Spectral gap of a quantum graph with 13 vertices and 21 wires

The wires are AB, CL, FG, GJ, GK, IJ, JK of length 1; AC, AD, BL, CM, DE, EH, GI, HL, KL of length 2; BH, DF, EI, FI, HK of length 3. The Hamiltonian is −d²/dx², with ψ continuous and outgoing slopes that add up to zero at each vertex, so λ₁ = 0. Bound the gap λ₂. How far does it fall when a wire is cut at its midpoint?

Bounds are rounded outwards (lower ones down, upper ones up). Percentages and ratios come from the printed bounds.

Cutting CM disconnects the graph, so rearrangement compares it only with an interval of the same length 40 (Nicaise): λ₂ ≥ π²/1600 ≥ 0.00616.

From above, take ψ linear on each wire, with A = 7, B = 7, C = 9, D = 0, E = −2, F = −8, G = −7, H = 3, I = −8, J = −7, K = −4, L = 6, M = 12.

wire | ℓ | ∫ψ′² | ∫ψ | ∫ψ²
AB | 1 | 0 | 7 | 49
AC | 2 | 2 | 16 | 386/3
AD | 2 | 49/2 | 7 | 98/3
BH | 3 | 16/3 | 15 | 79
BL | 2 | 1/2 | 13 | 254/3
CL | 1 | 9 | 15/2 | 57
CM | 2 | 9/2 | 21 | 222
DE | 2 | 2 | −2 | 8/3
DF | 3 | 64/3 | −12 | 64
EH | 2 | 25/2 | 1 | 14/3
EI | 3 | 12 | −15 | 84
FG | 1 | 1 | −15/2 | 169/3
FI | 3 | 0 | −24 | 192
GI | 2 | 1/2 | −15 | 338/3
GJ | 1 | 0 | −7 | 49
GK | 1 | 9 | −11/2 | 31
HK | 3 | 49/3 | −3/2 | 13
HL | 2 | 9/2 | 9 | 42
IJ | 1 | 1 | −15/2 | 169/3
JK | 1 | 9 | −11/2 | 31
KL | 2 | 50 | 2 | 56/3
all | 40 | 185 | −4 | 4231/3

With its mean removed, λ₂ ≤ 185/(4231/3 − (−4)²/40) = 2775/21149 ≤ 0.1313.

On all such functions, ∫ψ′² − 0.129∫ψ² has the diagonal (1.785, 1.575, 1.785, 1.032, 1.032, 1.366, 3.285, 1.237, 1.780, 2.871, 2.532, 2.199, 0.414) and the off-diagonals −1.0215 for ℓ = 1, −0.543 for ℓ = 2 and −0.3978 for ℓ = 3. Of its pivots 1.79, 0.991, 1.52, 0.724, 0.625, 1.00, 2.25, 0.133, −4.79, 3.67, 3.24, 0.909, 0.013, one is negative, so these functions' gap exceeds 0.129. The rest of a general ψ vanishes at the vertices, adds its energy without a cross term, and costs at least π²/9. By Cauchy–Schwarz, 1/λ₂ ≤ 1/0.129 + 9/π², so λ₂ ≥ 0.1154. Dividing the wires into equal elements, the same two arguments give:

length | nodes | lower | upper | width/upper | time
1 | 32 | 0.1237 | 0.1254 | 1.4% | 2 ms
1/2 | 72 | 0.12396 | 0.12437 | 0.33% | 5 ms
1/4 | 152 | 0.124022 | 0.124120 | 0.079% | 20 ms
1/8 | 312 | 0.124035 | 0.124060 | 0.020% | 70 ms

On a wire of length ℓ, a solution of energy k² is fixed by its end values, which allows an exact count. The number of levels below k² is Σ⌊kℓ/π⌋ plus the number of negative Gaussian pivots of the vertex matrix with diagonal Σ cot kℓ and off-diagonals −1/sin kℓ.

Here every kℓ is below π, so only the pivots count.

k | pivots, A to M | count
0.35219 | 5.07, 2.81, 4.33, 2.04, 1.75, 2.77, 6.31, 0.188, −34.1, 9.47, 8.67, 2.46, 5.2×10⁻⁵ | 1
0.3522 | 5.07, 2.81, 4.33, 2.04, 1.75, 2.77, 6.31, 0.187, −34.3, 9.47, 8.66, 2.46, −0.00016 | 2

The count alone gives 0.1240377 ≤ λ₂ ≤ 0.1240449, and its lower bound is 20 times the first one.

A cut only removes a constraint, so it cannot raise λ₂. The same count is repeated for each wire that lies on a loop.

cut | trial ψ at its vertices | new λ₂ ≥ | new λ₂ ≤ | change of midpoint
KL | −4, 6 | 0.075031 | 0.075032 | −40%
DF | 0, −8 | 0.089512 | 0.089513 | −28%
AD | 7, 0 | 0.077516 | 0.077517 | −38%
HK | 3, −4 | 0.10241 | 0.10242 | −17%
EI | −2, −8 | 0.096354 | 0.096355 | −22%
EH | −2, 3 | 0.096270 | 0.096272 | −22%
BH | 7, 3 | 0.11352 | 0.11354 | −8.5%
CL | 9, 6 | 0.081020 | 0.081021 | −35%
GK | −7, −4 | 0.10784 | 0.10785 | −13%
HL | 3, 6 | 0.11618 | 0.11619 | −6.3%
JK | −7, −4 | 0.11021 | 0.11022 | −11%
AC | 7, 9 | 0.11606 | 0.11607 | −6.4%
DE | 0, −2 | 0.11913 | 0.11914 | −4.0%
BL | 7, 6 | 0.12205 | 0.12206 | −1.6%
FG | −8, −7 | 0.12119 | 0.12120 | −2.3%
GI | −7, −8 | 0.12324 | 0.12325 | −0.64%
IJ | −8, −7 | 0.11962 | 0.11964 | −3.6%
AB | 7, 7 | 0.12294 | 0.12295 | −0.88%
FI | −8, −8 | 0.12395 | 0.12396 | −0.07%
GJ | −7, −7 | 0.12391 | 0.12392 | −0.10%

Among these, the largest fall is 40%, for KL.